Frustrating spins 2 on an offset stack of two triangles

All 6 sites have spin s = 2. H = Σ J Sᵢ·Sⱼ over 9 bonds:
J = 2 on 1–2, 2–3, 4–6, 5–6
J = 1 on 2–4
J = x on 1–3, 3–4, 3–5, 4–5
As x rises from 0, bound the first point x* at which the ground state's total spin changes.

Bounds are rounded outwards (lower ones down, upper ones up), and the intercepts and slopes of the states' lines are rounded up. Percentages come from the printed bounds.

Write H = A + xB. For x ≤ 0, Lieb–Mattis applies to the sublattices {1,3,4,5} and {2,6}, of spins 4×2 = 8 and 2×2 = 4, so S = 4. Let E be the lowest energy with S = 4, and F that of the other 12 sectors. Certified diagonalization (<0.1 s) gives, at x = 0:
S | multiplets | energy ≥ | slope ⟨B⟩ ≤
0 | 65 | −37.027 | 0.165
1 | 180 | −38.308 | 2.337
2 | 260 | −39.926 | 5.599
3 | 295 | −41.569 | 9.787
4 | 285 | −43.154 | 14.835
5 | 240 | −37.503 | 14.950
6 | 180 | −30.464 | 15.216
7 | 120 | −22.316 | 15.314
The 5 sectors left out have energy ≥ −12.983.

Split B into solvable pieces, with S(…) summing spins:
  0.5 S(3,4,5)² ≥ 0
  S₁·S₃ ≥ −2×(2 + 1) = −6
Subtract the squares' s(s+1) terms, 1.5×6 = 9. So B ≥ −6 − 9 = −15. By Weyl, F ≥ −41.569 − 15x while E's state at x = 0 gives E ≤ −43.153 + 14.835x, so x* ≥ 1.584/29.835 ≥ 0.0530.

E and F are concave, so they lie above their chords and below their states' lines ⟨A⟩ + x⟨B⟩. The spin holds while one of E's lines is under F's chords, and has changed once one of F's lines is under E's chords. A coarse scan first finds the spin changed at x = 0.5, so start there.
x = 0.5: E ≥ −36.058 with line −42.625 + 13.138x, and F ≥ −38.289 (S = 2) with line −38.832 + 1.09x.
  −43.153 + 14.835x minus F's chord is −1.584 at 0 and 2.5535 at 0.5, so x* ≥ 0.5×1.584/4.1375 ≥ 0.19.
  −38.832 + 1.09x minus E's chord is 4.322 at 0 and −2.229 at 0.5, so x* ≤ 0.5×4.322/6.551 ≤ 0.33.
x = 0.3: E ≥ −38.796 with line −43.034 + 14.131x, and F ≥ −39.001 (S = 3) with line −41.213 + 7.375x.
  −43.034 + 14.131x minus F's chord is −1.465 at 0 and 0.2063 at 0.3, so x* ≥ 0.3×1.465/1.6713 ≥ 0.2629.
  −41.213 + 7.375x minus E's chord is 1.941 at 0 and −0.2045 at 0.3, so x* ≤ 0.3×1.941/2.1455 ≤ 0.2715.
x = 0.265: E ≥ −39.2917 with line −43.0669 + 14.2464x, and F ≥ −39.2635 (S = 3) with line −41.2868 + 7.6352x.
  [0, 0.265] is safe: at worst, at 0.265, −39.291 < −39.264.
  −43.0669 + 14.2464x minus F's chord is −0.028104 at 0.265 and 0.20802 at 0.3, so x* ≥ 0.265 + 0.035×0.028104/0.236124 ≥ 0.2691.
  −41.2868 + 7.6352x minus E's chord is 0.028228 at 0.265 and −0.20024 at 0.3, so x* ≤ 0.265 + 0.035×0.028228/0.228468 ≤ 0.2694.

So 0.2691 ≤ x* ≤ 0.2694. The width is 0.11% of the lower end, and Weyl's bound reached 20% of that end. To first order in x, S = 3 would cross at (−41.569 + 43.154)/(14.835 − 9.787) ≈ 0.314. Classical spins start to cant near 0.252. Further diagonalization finds a ground state with S = 3 at x = 0.27; S = 2 at x = 0.5; S = 1 at x = 1; S = 0 at x = 1.5, 2 and 3; S = 1 at x = 5; S = 2 at x = 10.